Euler–Rayleigh sums for a finite-range well in two dimensions

(a) A particle in two dimensions has H = p² − λv, with ħ = 1, v = (1 − 2r²)² for r < 1 and v = 0 beyond. Enclose the coupling λ₁ above which it has a negative level with angular momentum ℓ = 1. Also bound the next such coupling λ₂ with the same symmetry.
(b) As in (a), with ℓ = 2.

Bounds are rounded outwards (lower ones down, upper ones up). Gaps and percentages come from the rounded numbers as printed.

(a) Writing ψ = re^(iθ)f(r) makes f a radial function in 4 dimensions, with ∇²f = f″ + 3f′/r and weight r³. At zero energy f ∝ 1/r² outside, so f′(1) = −2f(1). The regular solution of −∇²f = λvf is Σ(−λ)ᵏfₖ, with f₀ = 1, and each rⁿ in vfₖ puts rⁿ⁺²/((n + 2)(n + 4)) into fₖ₊₁. With cₖ = fₖ(1) + fₖ′(1)/2, Σ(−λ)ᵏcₖ is entire of order ½ and equals Π(1 − λ/λⱼ). Newton's identities give sₖ = Σλⱼ⁻ᵏ, and sₖ^(−1/k) < λ₁ < sₖ₋₁/sₖ.

Order 1:
  f₁ = r²/8 − r⁴/6 + r⁶/12
  c₁ = 1/4 − 1/2 + 1/3 = 1/12
  s₁ = c₁ = 1/12
so λ₁ ≥ 12.

Order 2:
  f₂ = r⁴/192 − r⁶/72 + r⁸/64 − r¹⁰/120 + r¹²/504
  c₂ = 1/64 − 1/18 + 5/64 − 1/20 + 1/72 = 1/480
  s₂ = c₁s₁ − 2c₂ = 1/144 − 1/240 = 1/360
so λ₁ ≥ 18.9 and λ₁ ≤ 30.

Order 3:
  f₃ = r⁶/9216 − r⁸/2304 + 53r¹⁰/69120 − 13r¹²/17280 + 493r¹⁴/1128960 − 13r¹⁶/90720 + r¹⁸/45360
  c₃ = 1/2304 − 5/2304 + 53/11520 − 91/17280 + 493/141120 − 13/10080 + 1/4536 = 23/1016064
  s₃ = c₁s₂ − c₂s₁ + 3c₃ = 1/4320 − 1/5760 + 23/338688 = 71/564480
so λ₁ ≥ 19.95 and λ₁ ≤ 22.09.

So 19.95 ≤ λ₁ ≤ 22.09, a gap of 11% of λ₁ itself. Numerically (uncertified) λ₁ ≈ 20.246. On the same scale the lower bounds 12.00, 18.90 and 19.95 miss it by 41%, 6.6% and 1.5%, and the upper bounds 30.00 and 22.09 by 48% and 9.1%.

Removing the first term from s₂, which works best, gives λ₂ ≥ (1/360 − 1/22.09²)^(−1/2) ≥ 37, against about 58.1 (uncertified).

(b) Writing ψ = r²e^(2iθ)f(r) makes f a radial function in 6 dimensions, with ∇²f = f″ + 5f′/r and weight r⁵. At zero energy f ∝ 1/r⁴ outside, so f′(1) = −4f(1). The regular solution of −∇²f = λvf is Σ(−λ)ᵏfₖ, with f₀ = 1, and each rⁿ in vfₖ puts rⁿ⁺²/((n + 2)(n + 6)) into fₖ₊₁. With cₖ = fₖ(1) + fₖ′(1)/4, Σ(−λ)ᵏcₖ is entire of order ½ and equals Π(1 − λ/λⱼ).

Order 1:
  f₁ = r²/12 − r⁴/8 + r⁶/15
  c₁ = 1/8 − 1/4 + 1/6 = 1/24
  s₁ = c₁ = 1/24
so λ₁ ≥ 24.

Order 2:
  f₂ = r⁴/384 − 11r⁶/1440 + 3r⁸/320 − 23r¹⁰/4200 + r¹²/720
  c₂ = 1/192 − 11/576 + 9/320 − 23/1200 + 1/180 = 1/1600
  s₂ = c₁s₁ − 2c₂ = 1/576 − 1/800 = 7/14400
so λ₁ ≥ 45.3 and λ₁ ≤ 85.8.

Order 3:
  f₃ = r⁶/23040 − 13r⁸/69120 + 29r¹⁰/80640 − 1853r¹²/4838400 + 383r¹⁴/1587600 − 173r¹⁶/2016000 + r¹⁸/71280
  c₃ = 1/9216 − 13/23040 + 29/23040 − 1853/1209600 + 383/352800 − 173/403200 + 1/12960 = 481/101606400
  s₃ = c₁s₂ − c₂s₁ + 3c₃ = 7/345600 − 1/38400 + 481/33868800 = 19/2257920
so λ₁ ≥ 49.1 and λ₁ ≤ 57.8.

So 49.1 ≤ λ₁ ≤ 57.8, a gap of 17% of λ₁ itself. Numerically (uncertified) λ₁ ≈ 50.67. On the same scale the lower bounds 24.0, 45.3 and 49.1 miss it by 53%, 11% and 3.1%, and the upper bounds 85.8 and 57.8 by 69% and 14%.

Removing the first term from s₂, which works best, gives λ₂ ≥ (7/14400 − 1/57.8²)^(−1/2) ≥ 73.1, against about 114.0 (uncertified).